An electron in a nanocrystal of tetrahedral symmetry with 24 facets

In nm, the crystal is cut out by x + y ≤ 4 and 2x + y + z ≤ 6, with their images under permutations of x, y and z and changes of two signs. Bound the lowest eigenvalue λ of the continuum −∇² with hard walls, and the confinement energy 38.1λ/m meV for an effective mass of m = 0.25 electron masses.

Bounds are rounded outwards (lower ones down, upper ones up). Gaps, percentages and energies in meV come from the printed bounds.

facet | copies | corners | area | distance from (0, 0, 0) | copies×area/distance
x + y = 4 | 12 | (2, 2, −2), (1, 3, −1), (2, 2, 0), (3, 1, −1) | 2√2 | 2√2 | 12
2x + y + z = 6 | 12 | (3, 1, −1), (2, 2, 0), (3/2, 3/2, 3/2), (2, 0, 2), (3, −1, 1) | 5√6/2 | √6 | 30

The volume is 32 + 60 = 92, and a ball of that volume has a lower level (Faber–Krahn), so λ ≥ 1.258. A trial state that is constant on scaled copies of the surface gives λ ≤ π²Σ(area/distance)/(3×volume) ≈ π²×42.000/(3×92.000), at most 1.502.

The section at height z or −z has the area S = 24 − 8z²/3 for 0 ≤ z ≤ 1, 24 − 8z²/3 for 1 ≤ z ≤ 3/2, 12 + 16z − 8z² for 3/2 ≤ z ≤ 2 and 60 − 32z + 4z² for 2 ≤ z ≤ 3. By Faber–Krahn in the plane it costs at least V = (2.4048255…)²π/S, so the lowest level of −f″ + Vf is a lower bound. With each slab's least V, integrate −f″ + Vf = 1.15f downwards from f(3) = 0:

down to z | largest S | V ≥ | −f′/f
2.8 | 1.760 | 10.3 | 5.60
2.6 | 3.840 | 4.73 | 3.04
2.4 | 6.240 | 2.91 | 2.12
2.2 | 8.960 | 2.02 | 1.62
2 | 12.00 | 1.51 | 1.28
1.8 | 14.88 | 1.22 | 1.03
1.6 | 17.12 | 1.06 | 0.838
1.4 | 18.77 | 0.967 | 0.686
1.2 | 20.16 | 0.901 | 0.559
1 | 21.33 | 0.851 | 0.449
0.8 | 22.293 | 0.814 | 0.350
0.6 | 23.04 | 0.788 | 0.259
0.4 | 23.57 | 0.770 | 0.173
0.2 | 23.89 | 0.760 | 0.092
0 | 24.00 | 0.757 | 0.012

With no node and f still growing at the middle, λ ≥ 1.15. Among states even under x ↔ y and x ↔ −y, Liu's Crouzeix–Raviart bound (11620 faces) puts the first two levels above 1.24 and 2.31. Given the second, Lehmann–Goerisch turns each Ritz upper bound into a lower one, here with polynomials on 68 tetrahedra:

degree | functions | lower | upper | gap/upper | time
2 | 87 | 1.295 | 1.375 | 5.8% | 20 ms
3 | 296 | 1.3383 | 1.3424 | 0.31% | 30 ms
4 | 706 | 1.34023 | 1.34121 | 0.073% | 80 ms
6 | 2401 | 1.34075 | 1.34094 | 0.014% | 0.5 s

With 1.34075 ≤ λ ≤ 1.34094, the energy is 204.330 to 204.360 meV, of which Faber–Krahn proves 94% and the slices 86%. The lowest level that is odd under x ↔ y lies in [2.6770, 2.6809], by the same method, so it is 203.61 to 204.24 meV higher.